Onsager's bound for 70 ions in an anisotropic harmonic trap

70 classical point ions move in three dimensions: 50 of kind A (charge q = 1) and 20 of kind B (charge q = 3). A pair at distance r has the energy qq′/r, and the trap gives each particle q(x² + 4y² + 16z²)/2. Enclose the lowest energy E₀.

Bounds are rounded outwards (lower ones down, upper ones up), and the balanced spring constants down. Gaps come from the printed bounds, and shares of the gap are rounded so that they add up.

Onsager's idea is to smear each charge over a ball of radius a. By Newton's theorem that can only lower the repulsions, and it adds the self-energy 3q²/(5a). The result is a charged fluid, whose energy is convex in its density, so it can't lie below the fluid's equilibrium.

The fluid. A uniform ellipsoid with charge Q = 110 cancels the trap if its semi-axes have the product 3Q/21 = 110/7 and its depolarizing factors are 1/21, 4/21 and 16/21. The semi-axes X, Y, Z = 7.46857, 2.81627, 0.74711 balance spring constants of 0.99999, 3.99999, 15.99993, just below the true ones, which keeps the bound valid. Its energy is 0.9Q² R_F(X², Y², Z²) = 10890 × 0.292229 ≈ 3182.37, with Carlson's elliptic integral.

Smearing also raises a particle's trap energy by (21/10)qa². The two costs are least at a³ = (1/7)q, when the ball has the fluid's density, and then total 0.9q²/a. The table uses the unrounded a.
kind | a | cost each | cost in all
A | 0.5228 | 1.72164 | 86.08
B | 0.7539 | 10.74345 | 214.87
Subtracting 300.95 gives E₀ ≥ 2881.42.

The best of 300 numerical descents gives 2881.42 ≤ E₀ ≤ 2886.69. Smearing adds 9.554 to each of its second moments Σqx², which the table compares with the fluid's.
axis | fluid's edge | farthest particle | fluid's moment | crystal's | smeared crystal's
x | 7.47 | 6.70 | 1227 | 1215 | 1225
y | 2.82 | 2.36 | 174.5 | 163.6 | 173.2
z | 0.75 | 0.44 | 12.28 | 3.443 | 13.00

Overlapping balls account for 8.7% of the gap (uncertified, from unrounded values): 66 AA pairs within 1.05, the closest at 0.75 (2.0%); 98 AB pairs within 1.28, the closest at 1.03 (3.9%) and 25 BB pairs within 1.51, the closest at 1.23 (2.8%). The rest is the smeared crystal's energy above the fluid's. Relative to the correlation energy, 295.7, by which the crystal undercuts the 3182.37 of the fluid, the gap is 1.8%. Other shapes, each at its best size, do no better:
smearing | lower bound | gap
hollow spheres | 2866.3 | 6.9%
Gaussian clouds | 2871.2 | 5.2%
balls of one radius, 0.668 | 2872.7 | 4.7%

By the virial theorem the trap holds a third of E₀, so in any ground state its energy is between 960.47 and 962.23.